Two-dimensional He: a lower bound from the local energy, built term by term

Electrons 1 and 2 move in the xy plane around a fixed nucleus of charge 2. Their distances from it are a and b, and from each other u, and ∇ acts on the coordinates of both. E is the ground-state energy. In atomic units
  H = −∇²/2 + V, with V = −2/a − 2/b + 1/u.
A large variational calculation gives E ≈ −11.8998 (computed), and the continuum starts at −8. The task is to prove a lower bound without a basis set.

The configurations are |a − b| ≤ u ≤ a + b. The cosines of the triangle's angles at 1, 2 and the nucleus are c₁ = (a² + u² − b²)/(2au), c₂ = (b² + u² − a²)/(2bu) and c = (a² + b² − u²)/(2ab). The lowest state is unique and has no nodes, so it is a function of a, b and u that is symmetric in a and b. With Δ = ∇²,
  |∇a|² = 1, |∇b|² = 1, |∇u|² = 2, ∇a·∇b = 0, ∇a·∇u = c₁, ∇b·∇u = c₂, Δa = 1/a, Δb = 1/b, Δu = 2/u.

The local energy of φ = exp(−S) is
  W = Hφ/φ = V + ΔS/2 − |∇S|²/2.
For any state ψ of this form, integration by parts gives ⟨ψ|H − W|ψ⟩ = ∫|∇ψ − ψ∇φ/φ|²/2 ≥ 0, so E ≥ inf W (Barta's inequality). Here S must be finite inside the region. It may have cusps, but no kink across a surface, which would add a delta function to W. W is concave in the coefficients of S, so optimizing them is a convex problem with one constraint for each configuration, and only a few constraints are active. Adding a multiple of f to S changes W at the rate Δf/2 − ∇S·∇f. It can raise the best bound by at most its coefficient times the sum of these rates, weighted by the active constraints' Lagrange multipliers. Limits are for ε → 0⁺. Where W diverges, the constraint is that its leading coefficient is not negative, and the rates are those of that coefficient. The rates use the printed coefficients. Multipliers and optimized values are only computed. The multipliers add up to 1, apart from those where W diverges, and negligible ones are left out. “Proved” means that W ≥ the bound, with its denominators cleared, was verified rigorously for all configurations by Bernstein subdivision. Proved bounds are rounded down, and the gaps and their percentages come from the bounds and E as printed.

Start with S = α(a + b) + βu, for which
  W = (α − 4)/(2a) + (α − 4)/(2b) + (β + 1)/u − α² − β² − αβc₁ − αβc₂.
With β = 0 and α = 4, E ≥ −16 is proved, which leaves a gap of 4.1 to the computed E.
At the optimum, the active constraints are:
  (1) a = 1/ε + 0.5, b = 0.5, u = 1/ε (electron 1 far away, in line on the same side of the nucleus): W → −α² − β² + α − 4, multiplier 1
  (2) a = 0.5 + ε, b = ε, u = 0.5 (electron 2 at the nucleus, in line on the same side of the nucleus): εW → α/2 − 2, multiplier 14
Constraint (1) lies on a = 1/ε + b, u = 1/ε, where
  W → (α − 4)/(2b) − (α + β)²/2 − (α − β)²/2.

Each new term comes from a scan of simple ones, with constants sized from the variational wave function. Every candidate in turn is added, with all the coefficients roughly optimized, and one is picked by how much of the gap it closes, with a penalty for a long Δf. The other candidates shown are sampled afterwards, favouring those that gain, but leaving out any that beat it or nearly tie. Pairs of the candidates shown are tried too, though some may be skipped. A pair is kept only if it looks clearly better than those tried that include the term picked and have no tiny coefficient. The search also tries dropping a term that it added earlier, or changing any constant in it. These tries are reported only when they are adopted.

Round 1. About 130 candidates are tried for a term γf, including these:
  f = ab/(a + b), Δf = a/(b(a + b)) + b/(a(a + b)) − 3a/(a + b)² − 3b/(a + b)² + 4ab/(a + b)³.
  f = ln(1 + a) + ln(1 + b), Δf = 1/(a(1 + a)) − 1/(1 + a)² + 1/(b(1 + b)) − 1/(1 + b)².
  f = ln(0.5 + u), Δf = 4/(u(1 + 2u)²).
  f = (a − u)²/(0.3 + a + u)² + (b − u)²/(0.3 + b + u)².
  f = ln(0.1 + a) + ln(0.1 + b), Δf = 1/(a(0.1 + a)) − 1/(0.1 + a)² + 1/(b(0.1 + b)) − 1/(0.1 + b)².
  f = (a − b)²/(2 + u)², Δf = 2(a − b)/(a(2 + u)²) − 2(a − b)/(b(2 + u)²) + 4/(2 + u)² − 4(a − b)²/(u(2 + u)³) + 8(a − b)(c₂ − c₁)/(2 + u)³ + 12(a − b)²/(2 + u)⁴.
The rates are left out, because not all their weighted sums are reliable.
With all the coefficients optimized again:
  f | best γ | bound
  ab/(a + b) | 0.48 | −14.4
  ln(1 + a) + ln(1 + b) | 1.9 | −13.8
  ln(0.5 + u) | no gain (meaning under about 1% of what is left to gain)
  (a − u)²/(0.3 + a + u)² + (b − u)²/(0.3 + b + u)² | no gain
  ln(0.1 + a) + ln(0.1 + b) | 0.17 | −15.4
  (a − b)²/(2 + u)² | no gain
Keep ln(1 + a) + ln(1 + b), so that S = α(a + b) + βu + γ(ln(1 + a) + ln(1 + b)).
With γ = 2, β = −0.08 and α = 2.1, E ≥ −13.86 is proved, which leaves a gap of 2.0.
At the optimum, the active constraints are:
  (1) a = 0.617, b = 0.065, u = 0.552 (in line on the same side of the nucleus): multiplier 0.67
  (2) a = 0.29, b = 0.14, u = 0.43 (in line on opposite sides of the nucleus): multiplier 0.33
Constraint (1) lies on a = b + ℓ, u = ℓ for some ℓ, where
  W = (α − 4)/(2b) + (β + 1)/ℓ + γ/(2b(1 + b)) − γ/(2(1 + b)²) + γ/(2(1 + b + ℓ)(b + ℓ)) − γ/(2(1 + b + ℓ)²) + (α − 4)/(2(b + ℓ)) − (α + β + γ/(1 + b + ℓ))²/2 − (α − β + γ/(1 + b))²/2.

Round 2. About 130 candidates are tried for a term δf, including these:
  f = b²/(2 + a + u) + a²/(2 + b + u).
  f = (a − b)²/(0.2 + u), Δf = 2(a − b)/(a(0.2 + u)) − 2(a − b)/(b(0.2 + u)) + 4/(0.2 + u) − 2(a − b)²/(u(0.2 + u)²) + 4(a − b)(c₂ − c₁)/(0.2 + u)² + 4(a − b)²/(0.2 + u)³.
  f = b²/(0.3 + a + u) + a²/(0.3 + b + u).
  f = u²/(0.3 + a + b + u), Δf = 8/(0.3 + a + b + u) − u²/(a(0.3 + a + b + u)²) − u²/(b(0.3 + a + b + u)²) − 2u(5 + 2c₁ + 2c₂)/(0.3 + a + b + u)² + 4u²(2 + c₁ + c₂)/(0.3 + a + b + u)³.
  f = u²/(1 + a + b + u), Δf = 8/(1 + a + b + u) − u²/(a(1 + a + b + u)²) − u²/(b(1 + a + b + u)²) − 2u(5 + 2c₁ + 2c₂)/(1 + a + b + u)² + 4u²(2 + c₁ + c₂)/(1 + a + b + u)³.
With all the coefficients optimized again:
  f | rates at (1), (2) | weighted sum | best δ | bound
  b²/(2 + a + u) + a²/(2 + b + u) | −0.80, 0.31 | −0.43 | −0.55 | −13.62
  (a − b)²/(0.2 + u) | −10, 2.9 | −5.7 | −0.17 | −13.26
  b²/(0.3 + a + u) + a²/(0.3 + b + u) | −4.9, 1.2 | −2.9 | −0.47 | −13.10
  u²/(0.3 + a + b + u) | 2.1, −2.6 | 0.55 | 1.3 | −13.31
  u²/(1 + a + b + u) | 1.6, −1.6 | 0.54 | 1.0 | −13.49
Keep b²/(0.3 + a + u) + a²/(0.3 + b + u), so that S = α(a + b) + βu + γ(ln(1 + a) + ln(1 + b)) + δ(b²/(0.3 + a + u) + a²/(0.3 + b + u)).
With δ = −0.5, γ = 0.6, β = −0.34 and α = 3.4, E ≥ −13.12 is proved, which leaves a gap of 1.2.
At the optimum, the active constraints are:
  (1) a = 0.408, b = 0.102, u = 0.38 (67° apart as seen from the nucleus): multiplier 0.95
  (2) a = 1/ε + 0.5, b = 0.5, u = 1/ε + 1 (electron 1 far away, in line on opposite sides of the nucleus): W → −α² − 2αβ − 2αγ/3 + αδ − β² − 2βγ/3 + βδ − 2γ²/9 + 4γδ/3 − 5δ²/2 + α + 4γ/9 − δ − 4, multiplier 0.05
  (3) a = ε + ε², b = ε², u = ε (both at the nucleus, in line on the same side of the nucleus): ε²W → α/2 + γ/2 − 2, multiplier 2.6
Constraint (2) lies on a = 1/ε + 0.5ℓ, b = 0.5ℓ, u = 1/ε + ℓ for some ℓ, where
  W → (α − δ − 4)/ℓ − (α + β + δ)²/2 + γ/(ℓ(1 + 0.5ℓ)) − γ/(2(1 + 0.5ℓ)²) − (α + β − 2δ + γ/(1 + 0.5ℓ))²/2.

Round 3. About 120 candidates are tried for a term ηf, including these:
  f = au/(a + b + u) + bu/(a + b + u), Δf = (2a³b − 2a³u + 4a²b² − 2a²bu + 2a²u² + 2ab³ − 2ab²u + au³ − 2b³u + 2b²u² + bu³)/(abu(a + b + u)²).
  f = (a − b)²/(0.5 + u)², Δf = 2(a − b)/(a(0.5 + u)²) − 2(a − b)/(b(0.5 + u)²) + 4/(0.5 + u)² − 4(a − b)²/(u(0.5 + u)³) + 8(a − b)(c₂ − c₁)/(0.5 + u)³ + 12(a − b)²/(0.5 + u)⁴.
  f = (a − u)²/(0.3 + a + u) + (b − u)²/(0.3 + b + u).
  f = ln(0.3 + a) + ln(0.3 + b), Δf = 1/(a(0.3 + a)) − 1/(0.3 + a)² + 1/(b(0.3 + b)) − 1/(0.3 + b)².
  f = au/(a + u) + bu/(b + u).
  f = u², Δf = 8. It makes ε²W → −4η² at a = 1/ε + 0.5, b = 0.5, u = 1/ε, so η = 0.
  f = ln(1 + a² + u²) + ln(1 + b² + u²), Δf = 12/(1 + a² + u²) − 4a²/(1 + a² + u²)² − 8u²/(1 + a² + u²)² − 8auc₁/(1 + a² + u²)² + 12/(1 + b² + u²) − 4b²/(1 + b² + u²)² − 8u²/(1 + b² + u²)² − 8buc₂/(1 + b² + u²)².
With all the coefficients optimized again:
  f | rates at (1), (2), (3) | weighted sum | best η | bound
  au/(a + b + u) + bu/(a + b + u) | −0.74, −3.3, 0.13 | −0.53 | −0.84 | −12.74
  (a − b)²/(0.5 + u)² | −0.80, 0, 0 | −0.76 | −0.039 | −13.08
  (a − u)²/(0.3 + a + u) + (b − u)²/(0.3 + b + u) | 4.2, 3.4, 0 | 4.2 | 0.22 | −12.45
  ln(0.3 + a) + ln(0.3 + b) | −4.56, −5.11, 1.67 | −0.25 | no gain
  au/(a + u) + bu/(b + u) | −1.7, −5.9, 0.5 | −0.61 | −0.18 | −13.05
  ln(1 + a² + u²) + ln(1 + b² + u²) | 3.1, 0, 0 | 2.9 | 0.084 | −12.90
Keep (a − u)²/(0.3 + a + u) + (b − u)²/(0.3 + b + u), so that S = α(a + b) + βu + γ(ln(1 + a) + ln(1 + b)) + δ(b²/(0.3 + a + u) + a²/(0.3 + b + u)) + η((a − u)²/(0.3 + a + u) + (b − u)²/(0.3 + b + u)).
With η = 0.22, δ = −0.65, γ = 0.5, β = −0.65 and α = 3.65, E ≥ −12.49 is proved, which leaves a gap of 0.59.
At the optimum, the active constraints are:
  (1) a = 0.338, b = 0.141, u = 0.26 (46° apart as seen from the nucleus): multiplier 0.64
  (2) a = 0.6155, b = 0.0425, u = 0.658 (in line on opposite sides of the nucleus): multiplier 0.28
  (3) a = 1/ε + 0.19, b = 0.19, u = 1/ε + 0.38 (electron 1 far away, in line on opposite sides of the nucleus): multiplier 0.08

Round 4. About 120 candidates are tried for a term ζf, including these:
  f = u²/(2 + a + b), Δf = 8/(2 + a + b) − u²/(a(2 + a + b)²) − u²/(b(2 + a + b)²) − 4u(c₁ + c₂)/(2 + a + b)² + 4u²/(2 + a + b)³.
  f = ln(0.1 + a + b − u), Δf = 1/(a(0.1 + a + b − u)) + 1/(b(0.1 + a + b − u)) − 2/(u(0.1 + a + b − u)) − 2(2 − c₁ − c₂)/(0.1 + a + b − u)².
  f = abu/(3 + a + b + u)³.
  f = (b − u)³/(1 + a)² + (a − u)³/(1 + b)².
  f = b²/(a + u) + a²/(b + u), Δf = 4/(a + u) − b²/(a(a + u)²) − 2b²/(u(a + u)²) − 4bc₂/(a + u)² + 2b²(3 + 2c₁)/(a + u)³ + 4/(b + u) − a²/(b(b + u)²) − 2a²/(u(b + u)²) − 4ac₁/(b + u)² + 2a²(3 + 2c₂)/(b + u)³.
  f = au/(2 + a + u)² + bu/(2 + b + u)².
With all the coefficients optimized again:
  f | rates at (1), (2), (3) | weighted sum | best ζ | bound
  u²/(2 + a + b) | 1.4, −2.5, −9.5 | −0.56 | −0.064 | −12.44
  ln(0.1 + a + b − u) | −30, 110, 26 | 14 | 0.0019 | −12.43
  abu/(3 + a + b + u)³ | −0.0026, 0.038, 0 | 0.0090 | 27 | −12.32
  (b − u)³/(1 + a)² + (a − u)³/(1 + b)² | −0.66, 5.1, 10 | 1.8 | 0.050 | −12.39
  b²/(a + u) + a²/(b + u) | 0.35, −0.18, 3.4 | 0.45 | 0.038 | −12.44
  au/(2 + a + u)² + bu/(2 + b + u)² | −0.0063, 0.39, 0 | 0.11 | 1.8 | −12.31
Keep au/(2 + a + u)² + bu/(2 + b + u)², so that S = α(a + b) + βu + γ(ln(1 + a) + ln(1 + b)) + δ(b²/(0.3 + a + u) + a²/(0.3 + b + u)) + η((a − u)²/(0.3 + a + u) + (b − u)²/(0.3 + b + u)) + ζ(au/(2 + a + u)² + bu/(2 + b + u)²).
With ζ = 1.7, η = 0.28, δ = −0.77, γ = 0.33, β = −0.79 and α = 3.75, E ≥ −12.32 is proved, which leaves a gap of 0.42.

So far, S = 3.75(a + b) − 0.79u + 0.33(ln(1 + a) + ln(1 + b)) − 0.77(b²/(0.3 + a + u) + a²/(0.3 + b + u)) + 0.28((a − u)²/(0.3 + a + u) + (b − u)²/(0.3 + b + u)) + 1.7(au/(2 + a + u)² + bu/(2 + b + u)²)
gives E ≥ −12.32. The gap is 10% of the first one, and 11% of the binding energy. Optimized, all the terms give −12.31, and leaving out one that was added earlier would give:
  without ln(1 + a) + ln(1 + b): −12.91
  without b²/(0.3 + a + u) + a²/(0.3 + b + u): −13.78
  without (a − u)²/(0.3 + a + u) + (b − u)²/(0.3 + b + u): −13.07

The search went further. Those steps are left out, as each gained little or was not proved, but they did lead to a better bound. The best one proved is E ≥ −12.3, which leaves a gap of 0.40, and comes from
  S = 3.661(a + b) − 0.743u + 0.36(ln(1 + a) + ln(1 + b)) − 0.71(b²/(0.3 + a + u) + a²/(0.3 + b + u)) + 0.278((a − u)²/(0.3 + a + u) + (b − u)²/(0.3 + b + u)) + 1.1(au/(2 + a + u)² + bu/(2 + b + u)²) + 0.2ab/(0.2 + a + b).